Moment hierarchy for the mixed-field Ising antiferromagnet on the square-kagome lattice, J = (1, 1), g = 3, h = 1.5

Spins 1/2 with Pauli matrices X, Y, Z sit on the infinite square-kagome lattice (corner-sharing triangles around squares and octagons). Its 2D cell has six sites (A1, A2, B1 to B4), and B2(0,1) is B2 shifted by (0,1) cells. Each cell's twelve bonds form two symmetry classes:
class 1, J₁ = 1: A1–B1, A1–B2(0,1), A1–B3, A1–B4(0,1), A2–B1(−1,0), A2–B2(−1,0), A2–B3, A2–B4 (making a connected net)
class 2, J₂ = 1: B1–B2, B1–B3, B2–B4, B3–B4 (making squares)
H = Σ J ZᵢZⱼ − h Σ Xᵢ − g Σ Zᵢ counts each bond once, with g = 3 and h = 1.5. Bound the ground-state energy per site, e.

Bounds and proved ranges are rounded outwards (lower ends down, upper ends up). Gaps and percentages come from the printed numbers.

Let z₁, z₂ be the means of ⟨ZZ⟩ over each class, x(A), x(B) those of ⟨X⟩ over each letter's sites and m(A), m(B) those of ⟨Z⟩ over each letter's sites. Then e = (4/3)z₁ + (2/3)z₂ − 0.5 x(A) − x(B) − m(A) − 2m(B). Squares give a first bound. Products are symmetrized, so that anticommuting strings cancel, and a string outside H is bounded by ±1.
Call A1 site 0 and B1, B3, B2(0,1), B4(0,1) sites 1 to 4, with T₁ = Z₀Z₁+Z₀Z₂+Z₀Z₃+Z₀Z₄, T₂ = X₀ and T₃ = Z₀. For V = −1.33 − 0.28 T₁ + 0.92 T₂ + T₃,
  0 ≤ V² = 1.7689 + 0.7448 T₁ − 2.4472 T₂ − 2.66 T₃ + 0.0784 T₁² − 0.5152 T₁T₂ − 0.56 T₁T₃ + 0.8464 T₂² + 1.84 T₂T₃ + T₃².
On average T₁ = 4z₁, T₂ = x(A), T₃ = m(A), T₁² ≤ 12 + 4z₂, T₁T₂ = 0, T₁T₃ = 4m(B), T₂² = 1, T₂T₃ = 0 and T₃² = 1, so 2.9792 z₁ + 0.3136 z₂ − 2.4472 x(A) − 2.66 m(A) − 2.24 m(B) ≥ −4.5561.
Call B1 site 0 and A1, A2(1,0), B2, B3 sites 1 to 4, with T₁ = Z₀Z₁+Z₀Z₂, T₂ = Z₀Z₃+Z₀Z₄, T₃ = X₀ and T₄ = Z₀. For V = −1.33 − 0.28 T₁ − 0.28 T₂ + 0.92 T₃ + T₄,
  0 ≤ V² = 1.7689 + 0.7448 T₁ + 0.7448 T₂ − 2.4472 T₃ − 2.66 T₄ + 0.0784 T₁² + 0.1568 T₁T₂ − 0.5152 T₁T₃ − 0.56 T₁T₄ + 0.0784 T₂² − 0.5152 T₂T₃ − 0.56 T₂T₄ + 0.8464 T₃² + 1.84 T₃T₄ + T₄².
On average T₁ = 2z₁, T₂ = 2z₂, T₃ = x(B), T₄ = m(B), T₁² ≤ 4, T₁T₂ ≤ 2 + 2z₁, T₁T₃ = 0, T₁T₄ = 2m(A), T₂² ≤ 4, T₂T₃ = 0, T₂T₄ = 2m(B), T₃² = 1, T₃T₄ = 0 and T₄² = 1, so 1.8032 z₁ + 1.4896 z₂ − 2.4472 x(B) − 1.12 m(A) − 3.78 m(B) ≥ −4.5561.
Multiplying by 0.2025 and 0.4049 and adding gives e ≥ −2.76738 + R, with the remainder R = −0.00008 z₁ + 0.00003 z₂ − 0.00445 x(A) − 0.00913 x(B) − 0.00787 m(A) − 0.01588 m(B) (rounded away from zero). Since z₁ ≤ 1, z₂ ≥ −1, x(A) ≤ 1, x(B) ≤ 1, m(A) ≤ 1 and m(B) ≤ 1, R ≥ −0.03744. So e ≥ −2.8049.

Any state bounds e from above. These repeat a unit along the given cell vectors, perhaps with commuting or disjoint gates on top, so that interval arithmetic can evaluate them on the infinite lattice.
optimized unit | repeated by | e ≤
six unentangled spins | (1,0) (0,1) | −2.3004
six spins with 12 commuting gates exp(−iθSᶻSᶻ), one a bond, in local axes | (1,0) (0,1) | −2.4102
one 12-site cluster | (1,1) (1,−1) | −2.4013
one 12-site cluster joined by three 4-site gates | (1,0) (0,2) | −2.4278

The matrix ⟨P†Q⟩ over any list of operators is positive semidefinite in every state. A ground state averaged over symmetries keeps its energy, so entries can be equated under translations and 8 point operations, and many vanish or coincide by spin symmetries and time reversal. Optimizing over the remaining entries, or moments, is a semidefinite program, whose dual certificate is verified in interval arithmetic. Lists are centred on A1 and B1, with 1 included, and reach is the sum of an operator's sites' distances from the centre, in bonds. For example, with A1, B1, B3, B2(0,1) as sites 0 to 3, the matrix's real part includes
P \ Q | Z₀ | Z₁ | Z₂ | Z₃ | iY₀
Z₀ | 1 | z₁ | z₁ | z₁ | x(A)
Z₁ | z₁ | 1 | z₂ | ⟨Z₁Z₃⟩ | 0
Z₂ | z₁ | z₂ | 1 | ⟨Z₂Z₃⟩ | 0
Z₃ | z₁ | ⟨Z₁Z₃⟩ | ⟨Z₂Z₃⟩ | 1 | 0
iY₀ | x(A) | 0 | 0 | 0 | 1

rung | operators added (how many at each centre) | moments | e ≥ | relative gap to −2.4278 | seconds
1 | X, Y, Z to reach 1 (15+15); H's own bond strings to reach 1 (4+4) | 48 | −2.4593 | 1.3% | <0.1
2 | X, Y, Z to reach 3 (69+72); H's own bond strings to reach 5 (32+30) | 484 | −2.4495 | 0.89% | 0.5
3 | other Pauli strings on bonds to reach 2 (48+48) | 1360 | −2.4346 | 0.28% | 2
4 | X, Y, Z to reach 5 (183+177); H's own bond strings to reach 8 (70+70); other Pauli strings on bonds to reach 5 (256+240) | 6826 | −2.4332 | 0.22% | 140

Starting from rung 3's −2.4346, each group of operators is either dropped or extended by one shell, and the extensions' gains were used to choose rung 4:
operators | e ≥ if dropped | next reach (how many) | moments | e ≥ if extended
X, Y, Z | −2.4493 | 4 (123+123) | 1895 | −2.4343
H's own bond strings | −2.4352 | 6 (36+38) | 1454 | −2.4345
other Pauli strings on bonds | −2.4495 | 3 (112+112) | 2408 | −2.4336
Dropping other Pauli strings on bonds costs most, 0.0149 or 219% of that rung's gap. Of the extensions that were run, that of other Pauli strings on bonds gains most, 0.001 or 15% of that rung's gap.

Rung 4 raises the −2.8049 worked out above to −2.4332, with a separate certificate that isn't printed. So −2.4332 ≤ e ≤ −2.4278, which is 0.1274 to 0.1328 below the unentangled state's −2.3004. Diagonalizing 12 sites with periods (1,1) (1,−1) gives an uncertified −2.4338, which the lower bound rules out for the infinite lattice. Minimizing and maximizing a mean under rung 3 and e ≤ −2.4278 bounds it too.
symmetry-averaged mean | rung 4, uncertified | best trial state | proved range
z₁ | 0.072 | 0.096 | −0.032 to 0.157
z₂ | 0.058 | 0.051 | −0.095 to 0.209
x(A) | 0.806 | 0.808 | not run
x(B) | 0.810 | 0.818 | not run
m(A) | 0.460 | 0.482 | not run
m(B) | 0.448 | 0.443 | 0.349 to 0.545
ZZ on A1–B2 (2 steps) | 0.230 | not run | 0.141 to 0.309
ZZ on A1–A2 (2 steps) | 0.250 | not run | 0.097 to 0.431
ZZ on A1–B1(−1,0) (3 steps) | 0.195 | not run | 0.075 to 0.294
ZZ on A1–A1(0,1) (3 steps) | 0.193 | not run | not run
ZZ on A1–A1(1,0) (4 steps) | 0.219 | not run | not run

At other values of g, rung 3 and a state with commuting gates, its repeating unit and angles chosen afresh for each row, give these bounds, beside some of the rung's uncertified means:
g | e ≥ | e ≤ | relative gap | m(A) | m(B) | ZZ on A1–B2
0 | −1.7536 | −1.7252 | 1.6% | 0.00 | 0.00 | 0.05
1 | −1.8316 | −1.7996 | 1.8% | 0.17 | 0.15 | 0.07
2 | −2.0599 | −2.0259 | 1.7% | 0.32 | 0.29 | 0.14
4 | −2.9649 | −2.9545 | 0.35% | 0.61 | 0.61 | 0.39
5 | −3.6495 | −3.6468 | 0.074% | 0.75 | 0.75 | 0.57
7 | −5.3391 | −5.3389 | 0.0037% | 0.91 | 0.91 | 0.83